Three electrons in a quartic double well, in one dimension

Three electrons (ħ = m = 1) move in the continuum on the whole line, in the potential v(x) = 0.1x⁴ − 0.4x². They have the softened Coulomb repulsion w(r) = 0.5/√(r² + 0.0625). E is the lowest doublet, and E′ the lowest quartet.

Bounds, including those on v, orbital energies and Onsager's cost, are rounded outwards (lower ones down, upper ones up). Gaps come from the printed numbers.

Cutting the line at ±5 with Neumann conditions can only lower E, and v ≥ 52.500 outside. With one, two or three electrons out there, their repulsion dropped and the rest bounded as below, the energy is at least 0.463 + 52.500 = 52.963, −0.024 + 2 × 52.500 = 104.976 or 3 × 52.500 = 157.500. So a lower bound for |x| < 5 holds on the whole line, up to 52.963.

Inside the cuts, orbitals 1 to 5 have energies of at least −0.024, 0.376, 1.256, 2.260, 3.417. Dropping w gives E ≥ −2 × 0.024 + 0.376 = 0.328.

Onsager: w is positive definite, so the three electrons with countercharges 0.7, 0.7 and 0.7 at −1.5, 0 and 1.5 have energy ≥ 0, self-terms included. In place of their repulsion, v gains 0.7w(|x + 1.5|) + 0.7w(|x|) + 0.7w(|x − 1.5|), at a cost of ½(3 + 0.7² + 0.7² + 0.7²)w(0) + 0.98w(1.5) + 0.49w(3) ≤ 4.874. The new levels inside the cuts give E ≥ 2 × 1.259 + 1.598 − 4.874 = −0.758, worse than dropping w.

A preliminary trial state gives E ≤ 1.71. Bazley's inequality w ≥ P[P(w + c)⁻¹P]⁻¹P − c holds for any projection P and shift c > 0. If P keeps the orbital products with energy under the cutoff 1.71 + 3c, all others stay at or above 1.71, and a finite matrix gives the bound. Projected singly, the pairs in the orbitals (1,1,2), even or odd under exchange, would trade means for harmonic means:
pair | number | ⟨w⟩ | 1/⟨1/(w + 0.5)⟩ − 0.5
(1,1) even | 1 | 0.658 | 0.494
(1,2) odd | 1.5 | 0.560 − 0.293 ≈ 0.267 | 0.247
(1,2) even | 0.5 | 0.560 + 0.293 ≈ 0.853 | 0.673
First order is about 0.328 + 0.658 + 1.5 × 0.267 + 0.5 × 0.853 ≈ 1.813. The cutoff 3.21 keeps twelve doublets and gives 1.620. The best trial state's main configurations in the first eight orbitals have these uncertified weights.
orbitals | energy | in that matrix's lowest state | in the best trial state
(1,1,2) | −2 × 0.024 + 0.376 = 0.328 | 0.9615 | 0.9439
(1,2,3) | −0.024 + 0.376 + 1.256 = 1.608 | 0.0277 | 0.0329
(1,1,4) | −2 × 0.024 + 2.260 = 2.212 | 0.0062 | 0.0088
(2,3,3) | 0.376 + 2 × 1.256 = 2.888 | 0.0041 | 0.0069
(1,2,5) | −0.024 + 0.376 + 3.417 = 3.769 | left out | 0.0021
(1,3,4) | −0.024 + 1.256 + 2.260 = 3.492 | left out | 0.0018
(2,4,4) | 0.376 + 2 × 2.260 = 4.896 | left out | 0.0009
all others | – | 0.0005 | 0.0027

Rayleigh–Ritz with walls at ±5 gives upper bounds, and gaps are relative to w's effect, 1.37.
c | cutoff | Neumann states | lower | upper | gap | time
0.5 | 3.21 | 12 | 1.62 | 1.73 | 8.0% | 30 ms
1.5 | 6.21 | 40 | 1.674 | 1.704 | 2.2% | 30 ms
3 | 10.71 | 107 | 1.688 | 1.700 | 0.88% | 40 ms
5 | 16.71 | 261 | 1.6940 | 1.6978 | 0.28% | 70 ms
10 | 31.71 | 959 | 1.69632 | 1.69709 | 0.056% | 0.59 s
At the fixed cutoff 16.71, c = 0.25 gives 1.6793, c = 2.5 gives 1.6913, c = 5 gives 1.6940 and c = 5.5 gives only the omitted states' 16.71 − 3 × 5.5 = 0.21. Altogether 1.69632 ≤ E ≤ 1.69709.

The same method encloses the other state.
state | bound without w (inside the cuts) | main orbitals and weight | lower | upper | minus E
lowest quartet | 1.608 | (1,2,3), 99% | 2.517334 | 2.517387 | [0.820244, 0.821067]

Other repulsions give:
w | E | E′ − E
0.05/√(r² + 0.0625) | [0.47699, 0.47704] | [1.22569, 1.22576]
0.125/√(r² + 0.0625) | [0.69297, 0.69320] | [1.14790, 1.14816]
0.25/√(r² + 0.0625) | [1.04096, 1.04160] | [1.02771, 1.02841]
0.75/√(r² + 0.0625) | [2.3010, 2.3037] | [0.65107, 0.65406]